Ground-state energy of a 1:2:1 mixture of parallel dipoles with Z = 3, 8 and 12 in 2 dimensions

Classical parallel dipoles of the species P, Q and R, with moments Z = 3, 8 and 12, fill a plane in the proportions 1:2:1. The pair energy is Z_i Z_j/r³. The dipoles are normal to the plane, and there is one per unit area on average. Bound E₀, the infimum of the energy per formula unit PQ₂R over all periodic arrangements, with any cell.

Bounds are rounded outwards (lower ones down, upper ones up). Gaps and other differences come from the printed bounds.

Write 1/r³ = (2/√π) ∫ √τ exp(−τr²) dτ. Each Gaussian is nonnegative and so is its transform, so it contributes at least the larger of 0 and ½[(961/4)π/τ − 281], from the mean density and ΣZ² = 281. They cross at τ = (961/1124)π. Integrating gives Onsager's smearing bound, E₀ ≥ (4π/3) × 281 × (961/1124)^(3/2) ≥ 930.5.

A crystal with the energy ε per particle at density 1 has ερ^(3/2) at density ρ. Coexisting crystals at equal pressure then have the mean energy ⟨ε^(2/5)⟩^(5/2), so the table gives ε^(2/5). It has the pure crystals and the best compounds tried (overall or for this composition), whose free parameters are tuned within a range.
formula | structure type | if unmixed | change | value, at most
P | triangular | – | – | 4.374208
Q | triangular | – | – | 9.586815
R | triangular | – | – | 13.260117
PR | checkerboard | 8.817163 | −0.055 | 8.762445
PR | alternating rows (b/a = 1.3) | 8.817163 | −0.037 | 8.779987
PR₂ | double rows (b/a = 3.85) | 10.298147 | −0.037 | 10.261329
P₂Q | centred honeycomb | 6.111744 | −0.019 | 6.092295
P₂R | double rows (b/a = 2.58) | 7.336178 | −0.066 | 7.270650
P₂R | centred honeycomb | 7.336178 | −0.053 | 7.283229
P₄R | squares in squares | 6.151390 | −0.055 | 6.096634
The lowest combination with the right composition is 2 Q + PR, with E ≤ 1019.84. Here PR is p4mm with a = 1.382, P at (0, 0), R at (1/2, 1/2).

More generally, replace each pair energy by a smooth h_ij(r) that is no larger. If the matrix of Fourier transforms ĥ_ij(k) is positive semidefinite, the sum of h over all pairs and self-pairs is a sum of squares over k, so keeping k = 0 alone gives E₀ ≥ [Σ n_i n_j ĥ_ij(0)/4 − Σ n_i h_ii(0)]/2, where n = 1, 2, 1. A semidefinite program takes h_ij as a Gaussian-smoothed pair energy plus a polynomial in r² times a Gaussian, and interval arithmetic verifies it. Its dual is the relaxed optimum, a set of neighbour shells (uncertified, and counted only above 0.02 neighbours) that no crystal need have. The table has the nearest shell of the pairs with R. Gaps are relative to the size of the upper bound.
method | R around P | R around Q | R around R | lower bound | gap | seconds (per Gaussian width)
Gaussians | – | – | – | 930.5 | 8.8% | –
degree 3 | 3.03 at 1.04 | 2.25 at 1.20 | – | 1013.75 | 0.60% | 1.1
degree 7 | 2.98 at 1.02 | 1.71 at 1.19 | 0.77 at 1.28 | 1017.28 | 0.25% | 1.8
degree 15 | 3.21 at 1.01 | 1.48 at 1.19 | 0.94 at 1.28 | 1017.63 | 0.22% | 3.4
degree 25 | 3.22 at 1.01 | 1.48 at 1.19 | 0.94 at 1.28 | 1017.64 | 0.22% | 11
So 1017.64 ≤ E₀ ≤ 1019.84. For comparison, Q has 6 Q around Q at 1.10; PR has 4 P around P at 1.38, 4 R around P at 0.98 and 4 R around R at 1.38.

Do the species mix? For one species with Z = 1 at density 1, the same method proves an energy ε of at least 4.4463725 per particle. By scaling, a fully separated state, whatever its crystals, has E ≥ 4[Σ n (Z²ε)^(2/5)/4]^(5/2) ≥ 1027.45, and the pure crystals above give E ≤ 1027.46. The combination above is lower, so mixing saves between 7.61 and 9.82 per formula unit.